Searching for the best lower bound from a fixed number of operators: one N–H σ bond and one N–O σ bond of hydroxylamine with its N–O bond stretched to 2.95 Å

Hydroxylamine (H₃NO, SMILES NO), with its N–O bond stretched from 1.43 to 2.95 Å. Bond lengths in Å: N–H4 1.02. We keep 4 electrons in 4 atom-centred combinations of RHF/6-31G* orbitals, and freeze the other 14. They are 1 = sp(N→H4), 2 = s(H4), 3 = p(N→O), 4 = p(O→N).

Let a_p and b_p remove an up and a down electron from orbital p, and E_pq = a_p†a_q + b_p†b_q. Then H = Σ h_pq E_pq + ½ Σ (pq|rs) (E_pq E_rs − δ_qr E_ps) is defined by these rounded integrals, with h_pq = h_qp and (pq|rs) = (qp|rs) = (rs|pq). Any others are set to zero. That can drop small repulsion integrals, apart from their mean field, which we add to h. With that and the rounding, this H is only a model of the active space. Energies are in millihartree.
h11 = −2048, h22 = −1477, h33 = −1734, h44 = −1175, h12 = −466, h13 = −30, h14 = 3, h23 = 6, h24 = −4, h34 = 3
(11|11) = 948, (11|22) = 529, (11|33) = 687, (11|44) = 188, (22|22) = 800, (22|33) = 398, (22|44) = 161, (33|33) = 680, (33|44) = 206, (44|44) = 736
(12|12) = 18, (13|13) = 67, (23|23) = 6, (34|34) = 3
(11|12) = 8, (11|24) = −2, (11|34) = −22, (22|12) = 38, (22|13) = −3, (22|23) = −9, (22|24) = −4, (22|34) = −4, (33|12) = −10, (33|13) = 7, (33|23) = 4, (33|34) = −18, (44|13) = 9, (44|23) = 7, (44|34) = −15
(12|34) = 2, (13|14) = −4, (13|23) = 4

E₀ is the lowest energy of this finite-basis H for 4 electrons with total spin 0. ⟨H⟩ is linear in the moments γ_pq = ⟨E_pq⟩ and Γ(pq|rs) = ⟨E_pq E_rs⟩ − δ_qr γ_ps, the spin-free one- and two-electron reduced density matrices (RDMs). As H is real, we can take the state to be real, with γ_pq = γ_qp and Γ(pq|rs) = Γ(rs|pq) = Γ(qp|sr). Minimizing ⟨H⟩ over all values of the moments that meet a chosen set of necessary conditions is a semidefinite program, and gives a lower bound (the variational 2-RDM method, or bootstrap).

Our operators are the excitations E_pq, the triplet excitations M_pq = √6 b_p†a_q, the singlet pairs S_pq = b_q a_p + b_p a_q, the triplet pairs T_pq = √6 a_q a_p, the hole pairs S† and T†, and c_p = √2 a_p and c†. The square roots only clear fractions. Averaging a state over all directions of its spin leaves γ and Γ unchanged, so we always do so, for trial states too. Then γ and Γ determine the averages of our operators' products. Normal ordering gives
⟨M_pq†M_rs⟩ = 3δ_pr γ_qs − Γ(qp|rs) − 2Γ(qs|rp)
⟨S_pq†S_rs⟩ = Γ(pr|qs) + Γ(ps|qr)
For holes, add 2δ_pq w_rs + 2δ_rs w_pq − δ_ps w_rq − δ_rq w_ps to each Γ(pq|rs), where w = δ − γ.

The N-representability conditions that we impose are:
- Sum rules, two for the number of electrons and one for the total spin: Σ γ_pp = 4, Σ_r Γ(pq|rr) = 3γ_pq and Σ_r Γ(pr|rq) = 0.
- Box bounds: 0 ≤ γ_pp ≤ 2, 0 ≤ Γ(pp|qq) ≤ 4, and any other γ is within ±1 and Γ within ±2.
- ⟨A†A⟩ ≥ 0 for each single operator A above.
- The square O†O has ⟨O†O⟩ ≥ 0 for every real combination O of the operators in a chosen basis, so that their moment matrix ⟨A†B⟩ is positive semidefinite. It has a block for each type of operator, and the constant 1 counts as type E. Complete blocks give the P (S, T), Q (S†, T†) and G (E, M) conditions.

This H is small enough to diagonalize, so we do that first. To make a trial state, we take the main kets of the exact lowest state, and optimize and round their amplitudes. This trial state, which we don't normalize, gives an upper bound. In its kets, pq creates the singlet pair a_p†b_q† + a_q†b_p†, and pp creates a_p†b_p†.
ψ = 100|11 34⟩ + 99|12 34⟩ + 62|22 34⟩ + 24|11 44⟩ + 18|12 44⟩ + 12|11 33⟩ + 11|12 33⟩ + 8|22 44⟩ + 7|13 24⟩ + 7|22 33⟩ − 5|11 24⟩ + 3|14 22⟩
Its energy is U ≈ −5071.693, and its correlation energy, counted from the determinant of its most occupied natural orbitals, is 202. The orbitals hold 1.20, 0.80, 0.99 and 1.01 electrons. By the gap we mean U minus the lower bound, and by a gain or loss a rise or fall of the lower bound. We also solve with complete blocks beforehand, and use that bound and E₀ to judge our progress and decide when to stop.

We start with these operators in the basis:
Complete blocks: S, T†
The bound is then −5328.7.

We may add 12 operators, and want the smallest gap. We first choose them greedily. At each step we look for single operators or small groups that would rule out the current minimizer, and shortlist them, mainly by cheap estimates that use ψ. We try each candidate by solving again, and keep the one that raises the bound most per operator. Those that we show or work through are picked afterwards: the winner, and a sample that favours large gains and violations. Choices are made before rounding, and ties or very near ties are broken arbitrarily. Gains, losses and computed bounds follow from the rounded gaps, so a very small gain or loss shows as zero. Moments, matrix entries, weights and other diagnostics are each rounded from unrounded values, so they can disagree in the last digits, or show as zero when small. Numbers are computed in floating point unless they are called proved. Proved bounds are rounded outwards, and the windows between them come from the printed numbers, as do percentages. By the minimizer we mean the optimal moments, taken near their analytic centre if they aren't unique.

The dual solution is a certificate: it writes ⟨H⟩ as the bound plus nonnegative terms, such as weighted squares. A term's slack is its value in ψ, so the slacks add up to the gap and show where the bound, or ψ, falls short. In a tight certificate, an operator's square can therefore have a large weight only if the operator nearly annihilates ψ. A certificate's split into squares isn't unique, so squares that we quote in different places can come from different splits. If a square averages to −v at the minimizer, forcing it up to zero should raise the bound by about kv²/2, where k is its stiffness. A new operator often gains more than that, since it allows other squares too. One extra solve gives the stiffness of every square: 1/k = gᵀ(∇²Φ)⁻¹g, where g is the gradient of that average with respect to the independent moments, and Φ = −μ Σ log det is the interior-point solver's barrier, summed over the blocks and scalar inequalities, at the central path's point with μ = gap/200.

Step 1. The gap is 257.0. We try 22 candidates, and show 11.
Slack in each block or other part of the certificate, leaving out any that rounds to zero: single operators 107, S 115, T† 35.
Terms with most slack, taking at most one from each block: the square of M14 with weight 62 has 71; the square of S22 − 0.57 S34 + 0.51 S33 + 0.5 S11 + … with weight 33 has 49; the square of T24† + 0.81 T14† − 0.19 T12† − 0.09 T13† + … with weight 103 has 29.
(a) The minimizer has Γ(11|34) = 1.35 (0.39 in ψ; coefficient −44 in ⟨H⟩, counting every term with this moment), γ11 = 1.01, Γ(11|33) = 1.18, Γ(11|44) = 1.59, Γ(13|31) = −0.06, Γ(13|41) = −0.09 and Γ(14|41) = −0.17. For O = M41 + 0.9 M31,
⟨O†O⟩ = [3γ11 − 2Γ(11|44) − Γ(14|41)] + 0.81[3γ11 − 2Γ(11|33) − Γ(13|31)] − 1.8[2Γ(11|34) + Γ(13|41)] = 0.02 + 0.59 − 4.70 = −4.09, against 2.2 in ψ.
Adding M31 and M41 would give the enlarged matrix the lowest eigenvalue −2.3, whose eigenvector's square has stiffness 26, which suggests a gain of 69. They gain 42.4.
(b) The minimizer has Γ(12|44) = 1.41 (0.97 in ψ; coefficient 0 in ⟨H⟩), Γ(14|42) = −0.07 (−0.50 in ψ; coefficient 0 in ⟨H⟩), γ44 = 1.01, Γ(22|44) = 1.25 and Γ(24|42) = 0.01. For O = M14 + 0.9 M24,
⟨O†O⟩ = [3γ44 − 2Γ(11|44) − Γ(14|41)] + 0.81[3γ44 − 2Γ(22|44) − Γ(24|42)] − 1.8[2Γ(12|44) + Γ(14|42)] = 0.02 + 0.42 − 4.95 = −4.51, against 0.07 in ψ.
Adding M14 and M24 would give eigenvalue −2.5 and stiffness 73, so we expect 228. They gain 139.6.
(c) The minimizer has Γ(12|22) = 0.05 (0.37 in ψ; coefficient 76 in ⟨H⟩), γ22 = 0.99 (0.80 in ψ), Γ(22|22) = 0.02 (0.24 in ψ), γ12 = 0.98, Γ(11|22) = 0.15 and Γ(12|21) = 0.12. For O = S22† + 0.9 S12†,
⟨O†O⟩ = [4 − 4γ22 + 2Γ(22|22)] + 0.81[2 − γ11 − γ22 + Γ(11|22) + Γ(12|21)] + 1.8[2Γ(12|22) − 2γ12] = 0.08 + 0.22 − 3.35 = −3.05, against 0.03 in ψ.
Adding S12† and S22† would give eigenvalue −1.7 and stiffness 120, so we expect 173. They gain 94.5.
Gains from other candidates: E11, E34 and E44 → 117.2; E11 and E44 → 91.0; M14, M23 and M24 → 141.0; M31 and M42 → 30.9; M32 and M42 → 41.4; S11† and S12† → 84.0; S11†, S12† and S22† → 114.8; S33†, S34† and S44† → 48.7.
We keep M14 and M24. The operator M24 + 1.2 M14 puts an electron into the bonding combination of s(H4) and sp(N→H4), φ2 + 1.2φ1 (where φ_p is orbital p), which already holds 1.98 electrons. So its square averages to only 0.072 in ψ, against 1.9 for M24 alone. The new certificate has M24 in the square of M14 + 0.63 M24, with weight 57.

Step 2. The gap is 117.4. We try 22 candidates, and show 12.
Slack by part: single operators 2, M 4, S 70, T† 41.
(a) The minimizer has γ34 = 0.57 (0.30 in ψ; coefficient 6 in ⟨H⟩), γ33 = 0.99, γ44 = 1.009, Γ(33|44) = 0.99, Γ(34|43) = 0.98, Γ(34|44) = 0.14 and Γ(44|44) = 0.02. For O = S44† + 0.4 S34†,
⟨O†O⟩ = [4 − 4γ44 + 2Γ(44|44)] + 0.16[2 − γ33 − γ44 + Γ(33|44) + Γ(34|43)] + 0.8[2Γ(34|44) − 2γ34] = 0.00 + 0.32 − 0.69 = −0.37, against 0.16 in ψ.
Adding S34† and S44† would give eigenvalue −0.32 and stiffness 340, so we expect 17. They gain 14.6.
(b) The minimizer has Γ(11|14) = 0.33 (0.00 in ψ; coefficient 0 in ⟨H⟩) and Γ(12|41) = 0.49 (0.01 in ψ; coefficient 0 in ⟨H⟩). For A = M11, B = M14, C = M21 and D = M24,
⟨A†A⟩ = 3γ11 − 3Γ(11|11) = 1.85
⟨A†B⟩ = 3γ14 − 3Γ(11|14) = −0.74, ⟨B†B⟩ = 3γ44 − 2Γ(11|44) − Γ(14|41) = 0.85
⟨A†C⟩ = −3Γ(11|12) = −1.89, ⟨B†C⟩ = −3Γ(12|14) = −0.69, ⟨C†C⟩ = 3γ11 − 2Γ(11|22) − Γ(12|21) = 1.39
⟨A†D⟩ = −Γ(11|24) − 2Γ(12|41) = −1.23, ⟨B†D⟩ = −2Γ(12|44) − Γ(14|42) = −1.36, ⟨C†D⟩ = 3γ14 − Γ(12|24) − 2Γ(14|22) = −0.61, ⟨D†D⟩ = 3γ44 − 2Γ(22|44) − Γ(24|42) = 2.16
So O = A + B + C + 0.8D has ⟨O†O⟩ = −6.3, against 0.06 in ψ.
Adding M11 and M21 would give eigenvalue −1.7 and stiffness 41, so we expect 59. They gain 21.8, and separately they gain 14.2 and 9.2.
(c) The minimizer has Γ(13|44) = −0.66 (0.02 in ψ; coefficient 18 in ⟨H⟩), Γ(14|43) = −0.48 (0.02 in ψ; coefficient 0 in ⟨H⟩), Γ(11|44) = 1.50 and Γ(14|41) = −0.82. For O = M34 − 0.8 M14,
⟨O†O⟩ = [3γ44 − 2Γ(33|44) − Γ(34|43)] + 0.64[3γ44 − 2Γ(11|44) − Γ(14|41)] + 1.6[2Γ(13|44) + Γ(14|43)] = 0.07 + 0.54 − 2.88 = −2.27, against 1.0 in ψ.
Adding M34 would give eigenvalue −2.2 and stiffness 32, so we expect 77. It gains 17.4.
Gains from other candidates: E11, E13 and E44 → 27.0; M11 → 14.2; M11, M21 and M23 → 29.4; M12 → 14.8; M21 → 9.2; M22 → 8.3; M32 → 4.9; M33 → 13.0; M41 → 1.8.
We keep M34, which moves an electron from p(O→N) to p(N→O) and flips its spin. The new certificate has M34 in the square of M14 + 0.6 M24 − 0.09 M34, with weight 56, and its cross terms with M34 supply 13 of the coefficient 14 of Γ(23|44) in ⟨H⟩.

Step 3. The gap is 100.0. We try 22 candidates, and show 9.
Terms with most slack: the square of T24† + 0.78 T14† + 0.34 T13† + 0.22 T23† + … with weight 73 has 24; the square of S13 + 0.9 S22 − 0.68 S12 + 0.59 S33 + … with weight 49 has 24.
The off-diagonal moments that lower the minimizer's energy most, relative to ψ, are Γ(13|13) = −0.29 (0.00 in ψ; coefficient 67 in ⟨H⟩), Γ(11|34) = 0.77 (0.39 in ψ; coefficient −44 in ⟨H⟩), Γ(33|34) = 0.38 (0.11 in ψ; coefficient −36 in ⟨H⟩) and γ13 = 0.13 (0.02 in ψ; coefficient −60 in ⟨H⟩).
The minimizer has Γ(13|14) = −0.76 (0.00 in ψ; coefficient −8 in ⟨H⟩) and Γ(14|23) = −0.83 (0.00 in ψ; coefficient 0 in ⟨H⟩). For A = M14, B = M31 and C = M24,
⟨A†A⟩ = 3γ44 − 2Γ(11|44) − Γ(14|41) = 0.77
⟨A†B⟩ = −3Γ(13|14) = 2.27, ⟨B†B⟩ = 3γ11 − 2Γ(11|33) − Γ(13|31) = 2.56
⟨A†C⟩ = −2Γ(12|44) − Γ(14|42) = −1.31, ⟨B†C⟩ = −Γ(13|24) − 2Γ(14|23) = 2.49, ⟨C†C⟩ = 3γ44 − 2Γ(22|44) − Γ(24|42) = 2.22
So O = A − 0.9B + 0.8C has ⟨O†O⟩ = −5.5, against 1.6 in ψ.
Adding M31 would give eigenvalue −2.3 and stiffness 2.5, so we expect 6.6. It gains 3.9.
Other candidates:
add | lowest eigenvector of the enlarged matrix | eigenvalue −v | eigenvector's square in ψ | k | kv²/2 | gain
E11, E44 | 0.8 E44 − 0.6 E11 | −0.18 | 0.17 | 550 | 8.9 | 9.6
E14, E32 | 0.7 E32 + 0.7 E14 | −0.65 | 0.47 | 31 | 6.5 | 2.9
M13 | 0.6 M14 + 0.5 M24 − 0.5 M34 + 0.2 M13 | −0.072 | 0.10 | 270 | 0.7 | 1.4
M21 | 0.8 M14 + 0.5 M24 + 0.2 M21 + 0.2 M34 | −0.093 | 0.19 | 170 | 0.7 | 2.2
M32 | 0.7 M14 − 0.6 M32 + 0.3 M24 + 0.09 M34 | −2.3 | 0.57 | 3.4 | 9.0 | 4.1
M33 | 0.7 M34 + 0.6 M14 + 0.3 M24 − 0.3 M33 | −0.20 | 0.10 | 140 | 2.8 | 5.4
M43 | 0.7 M43 + 0.6 M34 − 0.4 M14 − 0.3 M24 | −0.13 | 0.015 | 110 | 0.9 | 1.9
S34†, S44† | 0.9 S44† + 0.4 S34† | −0.39 | 0.14 | 320 | 24 | 15.4
We keep S34† and S44†. To see why S44† and S34† go together, note that S44†|12 33⟩ = −S34†|12 34⟩. These kets have amplitudes 11 and 99 in ψ, so they cancel in S44† + 0.11 S34†. Its square averages to 0.00010 in ψ, against 0.026 for S44† alone. The new certificate has S34† in the square of S44† + 0.14 S34†, with weight 89.

In tables, O combines the new operators, and perhaps some already in the basis, so that its square has a negative average at the minimizer.

Steps 4 to 9, showing only what we keep:
step | gap | add | O | ⟨O†O⟩ | in ψ | gain
4 | 84.6 | E11, E44 | E44 − 0.8 E11 | −0.30 | 0.27 | 9.6
5 | 75.0 | E12 | E11 − 0.7 E44 − 0.6 E12 | −0.19 | 0.080 | 18.1
6 | 56.9 | E33 | E44 − 0.9 E11 + 0.8 E12 − 0.8 E33 | −0.44 | 0.092 | 14.8
7 | 42.1 | 1 | E11 − 0.8 E12 + 0.6 E33 − 1 | −0.086 | 0.030 | 7.0
8 | 35.1 | E21 | E11 − 0.5 E12 + 0.5 E33 + 0.2 E21 − 1.4 | −0.024 | 0.020 | 7.5
9 | 27.60 | M33 | M34 − 0.4 M33 | −0.41 | 0.13 | 3.46

With 12 operators added, the bound is −5095.83 and the gap is 24.14.

Later choices can make earlier ones redundant, so we next try swaps. We take out each of the added operators in turn, try up to 20 likely others in its place, and list the best of them. For up to seven rounds we make the best swap, unless it gains very little. After the first round, a table may show only the best swap and a random sample of the others.

Swap 1. The gap is 24.14.
take out | gap without it | put in | gap then
1 | 38.3 | E22 | 24.14
E11 | 80.4 | E22 | 24.14
E12 | 45.6 | E13 | 42.7
E21 | 31.3 | E34 | 27.76
E33 | 50.3 | E22 | 24.14
E44 | 29.42 | E22 | 24.14
M14 | 48.4 | E13 | 28.17
M24 | 43.4 | E13 | 28.00
M33 | 27.60 | M13 | 25.04
M34 | 44.8 | E13 | 26.52
S34† | 43.2 | E34 | 28.45
S44† | 43.2 | E34 | 28.45
These swaps would gain very little, if anything, so we stop.

A greedy search favours the blocks that it has already opened. So for each block that lacks more than 4 operators at the start, we also try filling it first, and using the others only once it stops gaining. In both stages we undo any last steps that gain little per operator. These are the operators picked, with the gap after each:
Block E first: E11 and E44 → 166.0; E21 → 101.0; E13 → 78.7; E34 → 66.3; E23 → 53.0; E14 and E31 → 48.2; the constant → 46.4; E43 → 41.9; E22 → 37.9; E12 → 10.66.
Block M first: M14 and M24 → 117.4; M34 → 100.0; M33 → 94.6; M43 → 84.9; M41 → 81.9; M13 → 79.3; M23 and M44 → 74.5; M32 → 71.9; M11 and M21 → 68.5.
Block S† first: S12† and S22† → 162.5; S33† → 138.6; S11† → 114.1; S23† → 99.0; S34† and S44† → 70.1; S13† → 68.4; E12, E22 and E33 → 19.11; E21 → 14.49.
Block T first: we find no operator or small group in it that is worth adding.
We also try a beam search, with a tighter shortlist. It extends each basis by only its most promising candidates, and keeps the best four such bases of each size, counting those with equal gaps as one. It picks these, with the gap after each: E11 and E44 → 166.0; E21 → 101.0; E13 → 78.7; E34 → 66.3; E33 → 55.2; E12 → 48.2; the constant → 29.88; E23 → 19.84; E43 → 16.12; E31 → 12.99; E41 → 10.11.

We can also work downwards, by completing blocks and then repeatedly dropping the new operators that the certificate needs least, until few enough are left:
blocks completed | new operators | gap with them all | left after pruning | gap
E | 17 | 7.58 | 1, E11, E12, E13, E14, E21, E22, E23, E31, E33, E34, E43 | 10.66
all | 57 | 2.635 | 1, E11, E12, E21, E22, E33, E34, M33, M44, S11†, S33†, S44† | 44.4
We also try completing block M, but even that doesn't beat the greedy choice, so we don't prune it.

The best choice that we kept is the constant, E11, E12, E13, E21, E23, E31, E33, E34, E41, E43 and E44, with a gap of 10.11 against the greedy 24.14. It has 6 operators in common with the greedy choice.

Completing every block, which gives all of P, Q and G, would leave a gap of 2.635. Adding the T1 and T2 conditions as well, ⟨O†O + OO†⟩ ≥ 0 for every cubic O, would leave 0.127.

The sum-of-squares certificate for the conditions that we chose, rounded to rational numbers and verified in exact arithmetic, proves E₀ ≥ −5081.81. These are some of its main squares:
weight | operator | slack
564 | E44 + 0.43 E33 + 0.36 E11 − 1.67 + … | 1.1
424 | E11 + 0.56 E33 − 0.45 E12 − 1.63 + … | 1.1
106 | S12 − 0.82 S22 − 0.51 S11 + 0.04 S13 + … | 0.5
103 | S23 − 0.95 S13 + 0.04 S33 + … | 1.5
84 | E13 + 0.71 E23 + 0.19 E31 − 0.12 + … | 2.9
58 | S24 − 0.73 S14 + 0.05 S34 + 0.03 S13 + … | 0.7
The sum E33 + E44 counts the electrons in p(N→O) and p(O→N) together, and that number fluctuates much less than its parts: its variance is 0.0010 in ψ, against 0.026 for E44 alone.
The operator E11 − 1.2 E12 takes an electron from the antibonding combination of sp(N→H4) and s(H4), φ1 − 1.2φ2, which holds only 0.02 electrons. So its square averages to only 0.059 in ψ, against 1.8 for E11 alone.
The operator S12 − 0.8 S11 takes an electron from the antibonding combination of s(H4) and sp(N→H4), φ2 − 0.8φ1, which holds only 0.02 electrons. So its square averages to only 0.031 in ψ, against 1.1 for S12 alone.

With the trial state, we have proved −5081.81 ≤ E₀ ≤ −5071.69, a window of 10.12, or 5.0% of ψ's correlation energy. Our earlier diagonalization gave E₀ ≈ −5071.82, so the lower bound is off by 9.99 and the upper by 0.13.